Sturmian bounds for Li₆H¹⁸⁺ as a piece of the triangular lattice

Nuclei 1–7, of charges 3, 3, 3, 1, 3, 3, 3, are fixed in the xy plane at (0,1), (1,0), (1,2), (2,1), (3,0), (3,2) and (4,1), with x in units of 0.75 and y in units of 0.75√3. An electron in ℝ³, at distances r₁, …, r₇ from them, has H = −½Δ − 3/r₁ − 3/r₂ − 3/r₃ − 1/r₄ − 3/r₅ − 3/r₆ − 3/r₇ in atomic units. We enclose its ground energy E.

Bounds are rounded outwards (lower ones down, upper ones up), and the ratios Mv/v up for E's lower bound and down for its upper one. Gaps and percentages of −E come from the printed bounds.

The point group D₆h makes the sites within {1,2,3,5,6,7} equivalent. The table gives the distances Rᵢⱼ, the potential of the other charges Zⱼ, and ⟨H⟩ (rounded up) in each nucleus's own 1s orbital. Distances, overlaps and matrices are shown rounded, but used unrounded.
site | to 1 | to 2 | to 3 | to 4 | to 5 | to 6 | to 7 | Σ Zⱼ/Rᵢⱼ | 1s energy
1 | 0 | 1.5 | 1.5 | 1.5 | 2.60 | 2.60 | 3 | 7.98 | −12.4
4 | 1.5 | 1.5 | 1.5 | 0 | 1.5 | 1.5 | 1.5 | 12.0 | −11.0
Site 1 gives E ≤ −12.4, and merging all 19 units of charge gives E ≥ −180.5.

In the inner product of −½Δ + k²/2, k/rᵢ = Σₙ Pᵢₙ/n, where Pᵢₙ projects on the n² Sturmians of shell n about site i (hydrogen orbitals, all with exponent k). So H ≥ −k²/2 exactly when K = Σ ZᵢPᵢₙ/n is at most k (Birman–Schwinger). Past shell N, replacing 1/n by 1/(N+1) raises K and gives a lower bound on E, while replacing it by 0 gives an upper bound. As Σₙ Pᵢₙ = 1, either leaves a finite matrix.

For N = 1, K ≤ 9.5 + ½Σ ZᵢPᵢ₁, and that sum's nonzero eigenvalues are those of Mᵢⱼ = S(Rᵢⱼ)Zⱼ, with the overlap S(R) = (1+kR)e^(−kR). For a positive v, the top one lies between the least and greatest (Mv)ᵢ/vᵢ (Collatz–Wielandt). At k = 11.2, S(1.5) = 9.0×10⁻⁷ and the rest are under 0.0005. With v = 1 the greatest ratio is 3.001. So K ≤ 9.5 + 3.001/2 ≤ 11.2, and E ≥ −62.72.
For the upper bound, K ≥ Σ ZᵢPᵢ₁. At k = 3.25, S(1.5) = 0.045, S(2.60) = 0.0020 and S(3) = 0.00063. With v = 1 on {1,2,3,5,6,7} alone the least ratio is 3.283. So K reaches 3.283 ≥ 3.25, and E ≤ −5.28125.

For N = 2, K ≤ 19/3 + Σ Zᵢ(2Pᵢ₁/3 + Pᵢ₂/6). The ground state is positive, hence symmetric, which leaves 5 functions: the 1s, the 2s and the 2p that points away from the centroid, each summed over equivalent sites and divided by the root of their number. With w = kR, overlaps along a bond are e^(−w) times −2w²/3 (1s, 2s), 1+w−2w²/3+w³/3 (2s, 2s), 2w(1+w)/3 (1s, facing 2p), w(1+w−w²)/3 (2s, facing 2p), 1+w−w³/3 (parallel 2pσ) and 1+w+w²/3 (2pπ). At k = 8.5, let G be the Gram matrix, and d be 8.5 − 19/3 divided by 2Zᵢ/3 or Zᵢ/6. Then G ≤ diag(d) proves K ≤ k.
G | 1s on 1,2,3,5,6,7 | 2s on 1,2,3,5,6,7 | 2p on 1,2,3,5,6,7 | 1s on 4 | 2s on 4 | d
1s on 1,2,3,5,6,7 | 1.000 | −0.001 | −0.0003 | 0.0001 | −0.001 | 13/12
2s on 1,2,3,5,6,7 | −0.001 | 1.003 | 0.002 | −0.001 | 0.004 | 13/3
2p on 1,2,3,5,6,7 | −0.0003 | 0.002 | 1.001 | −0.001 | 0.004 | 13/3
1s on 4 | 0.0001 | −0.001 | −0.001 | 1.000 | 0.000 | 3.25
2s on 4 | −0.001 | 0.004 | 0.004 | 0.000 | 1.000 | 13
diag(d) − G has the positive pivots 0.0833, 3.33, 3.33, 2.25 and 12.0, so E ≥ −36.125.

More shells, with k tuned, give these bounds in interval arithmetic. Only functions invariant under D₆h are needed, as the ground state is positive.
N | functions | tail 19/(N+1) | lower | upper | gap/(−E) | time
1 | 2 | 19/2 | −60.6 | −5.3 | 416% | 20 ms
2 | 5 | 19/3 | −34.8 | −6.2 | 215% | 10 ms
3 | 11 | 19/4 | −24.6 | −7.9 | 126% | 20 ms
4 | 19 | 19/5 | −19.4 | −9.5 | 74% | 10 ms
6 | 46 | 19/7 | −15.1 | −12.0 | 23% | 20 ms
8 | 92 | 19/9 | −13.9 | −12.7 | 9.0% | 30 ms
12 | 257 | 19/13 | −13.45 | −13.16 | 2.2% | 0.1 s
16 | 552 | 19/17 | −13.38 | −13.26 | 0.90% | 0.7 s
20 | 1013 | 19/21 | −13.357 | −13.296 | 0.46% | 2.4 s
From N = 12 to 20 the gap falls like N^−3.1. The upper bound passes site 1's −12.4 by N = 8. An uncertified Ritz calculation in 355 Gaussians gives −13.332.

A cut only misprices the weight beyond it. Here, uncertified, are the N = 20 trial state's weights ⟨Pᵢₙ⟩ in percent, the Gaussians' ⟨1/rᵢ⟩ = −∂E/∂Zᵢ, and the same derivative of the N = 2 lower bound.
site | n=1 | 2 | 3 | 4 | 5 | 6 | 7 | n>7 | ⟨1/rᵢ⟩ | at N=2
1 | 9.2 | 6.3 | 7.2 | 11.4 | 15.0 | 13.1 | 10.2 | 27.6 | 0.843 | 3.70
4 | 5.1 | 11.9 | 19.7 | 25.1 | 19.0 | 5.6 | 6.2 | 7.4 | 0.920 | 2.78
So ⟨−½Δ⟩ ≈ −13.33 + 18×0.843 + 0.920 ≈ 2.8. Cutting only some sites from 16 shells to 2 drops the lower bound from −13.38 to −32.74 for {1,2,3,5,6,7} (146% of −E) and −13.72 for {4} (2.6%).

Multiplying every length by t, at N = 16, with the nuclear repulsion U ≥ 77.78/t:
t | E | gap/(−E) | E + U at least
0.25 | [−41.152, −41.137] | 0.036% | 269
0.5 | [−23.655, −23.629] | 0.11% | 131
0.75 | [−16.886, −16.833] | 0.31% | 86.8
1 | [−13.38, −13.26] | 0.90% | 64.4
1.25 | [−11.37, −11.12] | 2.2% | 50.8
1.5 | [−10.17, −9.73] | 4.5% | 41.6
2 | [−8.93, −8.02] | 11% | 29.9
E rises with t (Lieb–Simon), so each row's lower bound holds out to the next, starting from −180.5 at t = 0. That keeps E + U above Li²⁺'s −4.5 for all t ≤ 2.